Choosing moments to bound the energy of a seven-site cluster with 16 bonds in the attractive Hubbard model

The seven sites have one orbital each, and the 16 bonds are 1–2–…–7, 1–3, 1–4, 1–5, 1–6, 1–7, 3–6, 3–7, 4–6, 4–7 and 5–7. The Hamiltonian is H = −t Σ hᵢⱼ + U Σ nᵢ↑nᵢ↓, where hᵢⱼ = Σσ (c†ᵢσ cⱼσ + h.c.) hops along a bond. Here t = 1 and U = −6, so energies are in units of t.

E₀ is the lowest energy of this finite lattice model with seven electrons. Which of 11 families of constraints raise a lower bound on it most cheaply?

Bounds are rounded outwards (lower ones down, upper ones up), and in the table of candidates, shares between 1.5% and 2% are rounded down. Unless stated otherwise, gaps and percentages come from the printed numbers.

The one-electron levels are −4.839, −0.864, 0.344, 1 (twice), 1.476 and 1.882, so seven free electrons leave an open shell, with one in the two orbitals at 1, at a total of −9.72. With the interaction, the best determinant found gives E₀ ≤ −23.4356, and a Lanczos vector of spin 1/2 over 1225 determinants gives E₀ ≤ −23.9109. Their difference, 0.4753, serves as the correlation energy.

A ground state chosen with total Sᶻ = ½ makes the matrix ⟨A†B⟩ positive semidefinite for A, B in any list of operators, and has ⟨A†(Σnᵢ − 7)⟩ = ⟨A†(Sᶻ − ½)⟩ = 0, so the least ⟨H⟩ under these conditions is a lower bound. The first list has 1, cᵢσ, nᵢ, nᵢ↑nᵢ↓, cᵢ↑cᵢ↓, the spins Sᵢ and their adjoints. Averaging over the six permutations of the sites that preserve H leaves 155 unknown moments, and the bound is −27.7173, which up to rounding is the free value plus U for three pairs. No state has the optimal moments found. They make site 1 empty, single and double with probabilities p₀ = 0.621, p₁ = 0.000 and p₂ = 0.379, for which Cauchy–Schwarz limits √(⟨h₁₂⟩² + ⟨h₁₃⟩² + ⟨h₁₄⟩² + ⟨h₁₅⟩² + ⟨h₁₆⟩² + ⟨h₁₇⟩²) to √(8p₁)(√p₀ + √p₂) = 0.00, yet they have √(1.446² + 0.234² + 0.286² + 1.173² + 0.286² + 0.286²) = 1.94.

At site 5 the equations of motion are
  [c₅↑, H] = −c₁↑ − c₄↑ − c₆↑ − c₇↑ − 6n₅↓c₅↑,
  [n₅↓c₅↑, H] = −6n₅↓c₅↑ − (n₅↓c₁↑ − S⁻₅c₁↓ + c†₁↓c₅↑c₅↓) − (n₅↓c₄↑ − S⁻₅c₄↓ + c†₄↓c₅↑c₅↓) − (n₅↓c₆↑ − S⁻₅c₆↓ + c†₆↓c₅↑c₅↓) − (n₅↓c₇↑ − S⁻₅c₇↓ + c†₇↓c₅↑c₅↓).
They suggest some of these 11 candidates, each taken together with adjoints, spin-rotated images and i ↔ j:
- Hubbard operators: nᵢ↓cᵢ↑ on the 7 sites
- singlet pairs: cᵢ↑cⱼ↓ − cᵢ↓cⱼ↑ on the 16 bonds
- triplet pairs: cᵢ↑cⱼ↑ on the 16 bonds
- spin-dressed electrons: Sᶻᵢcⱼ↑ + S⁻ᵢcⱼ↓ on the 16 bonds
- pair-dressed holes: c†ⱼ↓cᵢ↑cᵢ↓ on the 16 bonds
- spin-3/2 operators: S⁺ᵢcⱼ↓ on the 16 bonds
- spin-dressed Hubbard operators: Sᶻᵢ(nⱼ↓ − ½)cⱼ↑ + S⁻ᵢ(nⱼ↑ − ½)cⱼ↓ on the 16 bonds
- distant charge dressings: nᵢcₖ↑ on the 5 pairs i, k two bonds apart
- distant pair dressings: c†ₖ↓cᵢ↑cᵢ↓ on the 5 pairs i, k two bonds apart
- two-site density matrices: ρ ⪰ 0 on the 16 bonds
- three-site density matrices: ρ ⪰ 0 on the 28 connected triples

Each round tries every candidate left. The table gives the share of the remaining gap that it closes, and in brackets the moments that it adds. Of those that close at least 2% and a third of the round's largest share, the best per added moment is kept. A row ends when its family is kept. We stop after six rounds. Figures for sets whose bounds aren't printed use unrounded values.

candidate | round 1 | round 2 | round 3 | round 4 | round 5 | round 6
Hubbard operators | 68% (64)
singlet pairs | 1.6% (82) | 0% (67) | 1% (41) | 9% (20)
triplet pairs | 0% (132) | 0% (117) | 0.2% (95) | 4% (32) | 3% (59) | 3% (57)
spin-dressed electrons | 29% (413) | 17% (445) | 21% (625) | 15% (310) | 15% (310) | 15% (381)
pair-dressed holes | 0% (332) | 20% (408)
spin-3/2 operators | 4% (608) | 13% (647) | 12% (817) | 14% (410) | 18% (410) | 17% (481)
spin-dressed Hubbard operators | 10% (466) | 6% (445) | 6% (783) | 5% (344) | 8% (344) | 7% (451)
distant charge dressings | 0% (84) | 10% (106) | 10% (231) | 8% (161) | 8% (161) | 8% (138)
distant pair dressings | 0% (73) | 11% (101) | 11% (253) | 10% (173) | 9% (170)
two-site density matrices | 29% (46) | 18% (0) | 10% (0) | 0% (0) | 0% (0) | 0% (0)
three-site density matrices | 59% (1714) | 56% (1650) | 54% (1370)

round | added | moments | largest block | seconds for the kept set | E₀ ≥ | gap/correlation energy
1 | Hubbard operators | 219 | 17 | 0.1 | −25.1442 | 259%
2 | pair-dressed holes | 627 | 35 | 0.4 | −24.9020 | 209%
3 | three-site density matrices | 1997 | 35 | 6.3 | −24.3631 | 95%
4 | singlet pairs | 2017 | 35 | 7.1 | −24.3246 | 87%
5 | distant pair dressings | 2187 | 43 | 9.6 | −24.2893 | 80%
6 | distant charge dressings | 2325 | 51 | 8.7 | −24.2583 | 73%

The pair-dressed holes work together with the Hubbard operators: they raise the bound by under 0.001 in round 1, but by 0.2422 in round 2. Once the Hubbard operators are in, the gain from spin-dressed electrons falls from 1.107 to 0.211. Leaving one family out of the final set multiplies its gap by 3.8 (Hubbard operators), 1.37 (pair-dressed holes), 2.3 (three-site density matrices), 1.08 (singlet pairs), 1.09 (distant pair dressings) and 1.09 (distant charge dressings).

Here are some uncertified moments of the optima found, beside the symmetry-averaged trial state's. Spin correlations are left out where the energy needn't fix them yet.

moment | round 1 | round 2 | round 6 | trial state
⟨n₁⟩ | 0.736 | 0.703 | 0.660 | 0.367
⟨n₂⟩ | 1.464 | 1.525 | 1.563 | 1.760
⟨n₃⟩ | 1.050 | 1.108 | 1.095 | 1.514
⟨n₄⟩ | 0.884 | 0.830 | 0.784 | 0.543
⟨n₅⟩ | 1.099 | 1.175 | 1.330 | 1.731
⟨n₁↑n₁↓⟩ | 0.247 | 0.229 | 0.212 | 0.070
⟨n₂↑n₂↓⟩ | 0.625 | 0.665 | 0.684 | 0.816
⟨n₃↑n₃↓⟩ | 0.382 | 0.403 | 0.408 | 0.600
⟨n₄↑n₄↓⟩ | 0.375 | 0.338 | 0.294 | 0.164
⟨n₅↑n₅↓⟩ | 0.424 | 0.469 | 0.558 | 0.764
⟨h₁₂⟩ | 0.868 | 0.778 | 0.743 | 0.674
⟨h₁₃⟩ | 0.364 | 0.407 | 0.313 | 0.408
⟨h₁₄⟩ | 0.406 | 0.405 | 0.430 | 0.507
⟨h₁₅⟩ | 0.630 | 0.677 | 0.603 | 0.489
⟨h₂₃⟩ | 0.719 | 0.672 | 0.646 | 0.287
⟨S₁·S₂⟩ | – | – | −0.028 | −0.028
⟨S₁·S₃⟩ | – | – | −0.002 | −0.007
⟨S₁·S₄⟩ | – | – | −0.009 | −0.017
⟨S₁·S₅⟩ | – | – | −0.018 | −0.012

The mean occupations per one-electron orbital, each rounded on its own, are:

level | round 1 | round 2 | round 6 | trial state
−4.839 | 1.949 | 1.947 | 1.889 | 1.857
−0.864 | 1.843 | 1.839 | 1.822 | 1.874
0.344 | 1.294 | 1.351 | 1.386 | 1.588
1.000 | 0.680 | 0.591 | 0.549 | 0.222
1.476 | 0.352 | 0.368 | 0.432 | 0.433
1.882 | 0.201 | 0.312 | 0.374 | 0.805

With the multipliers checked in interval arithmetic, the families kept give −24.2583 ≤ E₀ ≤ −23.9109. For other values of U, here is the bracket with the first list and Hubbard operators, and the share of it that one more family closes. Families that would need 1800 moments or more in the original model are left out.

U | −8 | −2 | 1 | 2 | 4 | 8 | 16
E₀ ≤ | −29.487 | −13.775 | −8.100 | −6.764 | −4.807 | −2.936 | −1.651
E₀ ≥ | −30.802 | −14.249 | −8.303 | −7.442 | −6.200 | −4.685 | −3.082
singlet pairs | 0% | 0% | 0% | 2% | 1% | 3% | 5%
triplet pairs | 0% | 0% | 0% | 0% | 0% | 0% | 0%
spin-dressed electrons | 16% | 25% | 79% | 74% | 68% | 81% | 92%
pair-dressed holes | 22% | 20% | 14% | 12% | 7% | 5% | 5%
spin-3/2 operators | 15% | 8% | 6% | 3% | 1% | 1% | 1%
spin-dressed Hubbard operators | 7% | 4% | 11% | 16% | 17% | 26% | 52%
distant charge dressings | 10% | 12% | 6% | 3% | 1% | 0.3% | 0.1%
distant pair dressings | 12% | 13% | 8% | 3% | 1% | 1% | 0.1%
two-site density matrices | 21% | 12% | 13% | 17% | 17% | 24% | 35%